Five strictly correlated electrons in a harmonic dot

In the continuous plane, five electrons have the angle-averaged density ρ of oscillator orbitals of unit length. By radial nodes and angular momentum, the occupations are 2 in (0, 0) and 3 in (0, 1). Pairs at distance d repel with w = 1/√(d² + 0.25). V is the least mean repulsion of any plan, a joint distribution of the 5 positions with density ρ.

Bounds on V are rounded outwards (lower ones down, upper ones up), and percentages come from the printed numbers unless stated otherwise.

A first bound uses only ∫r²ρ = 2·1 + 3·2 = 8. As Σ_{i<j} d² = 5Σ|r_i|² − |Σr_i|², the mean d² of the 10 pairs is at most (1/2)·8 = 4, and since w is falling and convex in d², V is at least 10 times w at that d²: V ≥ 4.85.

Upper bounds. The mean number N(r) within r is 1, 2, … at r = 0.688, 0.984, 1.26, 1.59. Cut ρ into 2000 thin annuli of equal weight, deal them into 400 equally likely configurations, optimize each one's angles and rotate it at random. Placing electrons at N(r) = t, 1 + t, 2 + t, … for 0 < t < 1 gives V ≤ 5.6265, the zigzag t, 2 − t, 2 + t, 4 − t, 4 + t gives 5.5851, and annealing the deal gives 5.5776 (3 s).

Lower bounds. Suppose w ≥ g = u(r) + u(r′) + Σ_{l≤L} K_l(r, r′) cos lθ at all radii and mutual angles θ, where each kernel K_l is positive semidefinite. Summed over all pairs and self-pairs, its term is a sum of squared multipole moments, which average at least those of ρ (zero for l > 0). So V ≥ 4∫ρu + ½∬ρρK₀ − ½Σ∫ρK_l(r, r). A semidefinite program finds g in 18 radial splines, and interval arithmetic checks it everywhere, lowering it slightly where needed. Gaps to the best plan are relative to its repulsion:
L | unknowns | V ≥ | gap | time | g at r = r′ = 1.1
0 | 171 | 4.5551 | 18% | 5 s | 0.443
1 | 342 | 5.4222 | 2.8% | 8 s | 0.602 + 0.199 cos θ
2 | 513 | 5.5654 | 0.22% | 9 s | 0.672 + 0.288 cos θ + 0.060 cos 2θ
3 | 684 | 5.5726 | 0.090% | 9 s | 0.695 + 0.323 cos θ + 0.084 cos 2θ + 0.013 cos 3θ
4 | 855 | 5.5727 | 0.088% | 10 s | 0.696 + 0.323 cos θ + 0.084 cos 2θ + 0.013 cos 3θ
Terms of g under 0.0005 in size are left out.

So 5.5727 ≤ V ≤ 5.5776. What follows is uncertified. In the best plan, multipole fluctuations account for 6% of the unrounded gap (l = 0), 31% (l = 1), 3% (l = 2), 10% (l = 3) and 4% (l = 4). The rest is any other l, w − g on the plan's pairs, and discretization.

The bound's derivative approximates the Kantorovich potential v = δV/δρ; a trap −v would balance the repulsion. The last three columns are averages over the best plan, for an electron at r and for the count within r:
r | N(r) | ρ | v − v(2.1) | outward force | distance to nearest neighbour | count's variance
0.31 | 0.20 | 0.66 | 1.53 | 0.40 | 1.3 | 0.16
0.54 | 0.61 | 0.68 | 1.40 | 0.69 | 1.3 | 0.24
0.71 | 1.07 | 0.68 | 1.27 | 0.92 | 1.2 | 0.06
0.86 | 1.55 | 0.64 | 1.12 | 1.0 | 1.3 | 0.25
0.99 | 2.02 | 0.59 | 0.993 | 1.0 | 1.2 | 0.42
1.1 | 2.43 | 0.53 | 0.880 | 1.0 | 1.3 | 0.45
1.3 | 3.14 | 0.42 | 0.676 | 0.98 | 1.3 | 0.14
1.4 | 3.47 | 0.35 | 0.578 | 0.96 | 1.4 | 0.28
1.6 | 4.02 | 0.24 | 0.392 | 0.89 | 1.4 | 0.33
1.8 | 4.42 | 0.15 | 0.223 | 0.81 | 1.5 | 0.24
2.1 | 4.78 | 0.059 | 0 | 0.68 | 1.8 | 0.17

How closely the rounded series for g follow w at r = r′ = 1.1 (rounded and not yet lowered, they can slightly exceed it):
θ | w | L = 1 | L = 2 | L = 4
15° | 1.734 | 0.794 | 1.002 | 1.090
30° | 1.320 | 0.774 | 0.951 | 1.018
45° | 1.021 | 0.743 | 0.876 | 0.915
60° | 0.828 | 0.702 | 0.786 | 0.803
75° | 0.700 | 0.654 | 0.695 | 0.698
90° | 0.612 | 0.602 | 0.612 | 0.612
105° | 0.551 | 0.550 | 0.545 | 0.549
120° | 0.508 | 0.503 | 0.498 | 0.506
150° | 0.458 | 0.430 | 0.453 | 0.458
180° | 0.443 | 0.403 | 0.444 | 0.444

Each program's dual is a relaxed pair distribution. In any plan 5 + 2⟨Σ_{i<j} cos lθ⟩ is a mean square, but these distributions need to keep it nonnegative only for l ≤ L:
l | L = 1 | L = 2 | L = 4 | plan
1 | 0.2 | 0.3 | 0.4 | 0.4
2 | −11 | 0.3 | 0.5 | 0.4
3 | 16 | −6 | 0.6 | 0.7
4 | 14 | 19 | 13 | 9
5 | −8 | 2.1 | 3 | 8
6 | 4 | 6 | 8 | 4

Some of the plan's configurations, as radii and angles from the outermost, with their repulsion before rounding:
1.5 at 0°, 1.5 at 99°, 1.2 at 272°, 1.1 at 186°, 0.22 at 42°: repulsion 5.65
1.9 at 0°, 1.3 at 96°, 1.3 at 264°, 0.87 at 180°, 0.38 at 1°: repulsion 5.56
1.8 at 0°, 1.6 at 118°, 1.0 at 281°, 0.84 at 195°, 0.49 at 51°: repulsion 5.62
1.9 at 0°, 1.5 at 127°, 0.99 at 205°, 0.79 at 291°, 0.58 at 58°: repulsion 5.59
2.2 at 0°, 1.3 at 135°, 1.1 at 216°, 0.71 at 299°, 0.65 at 58°: repulsion 5.51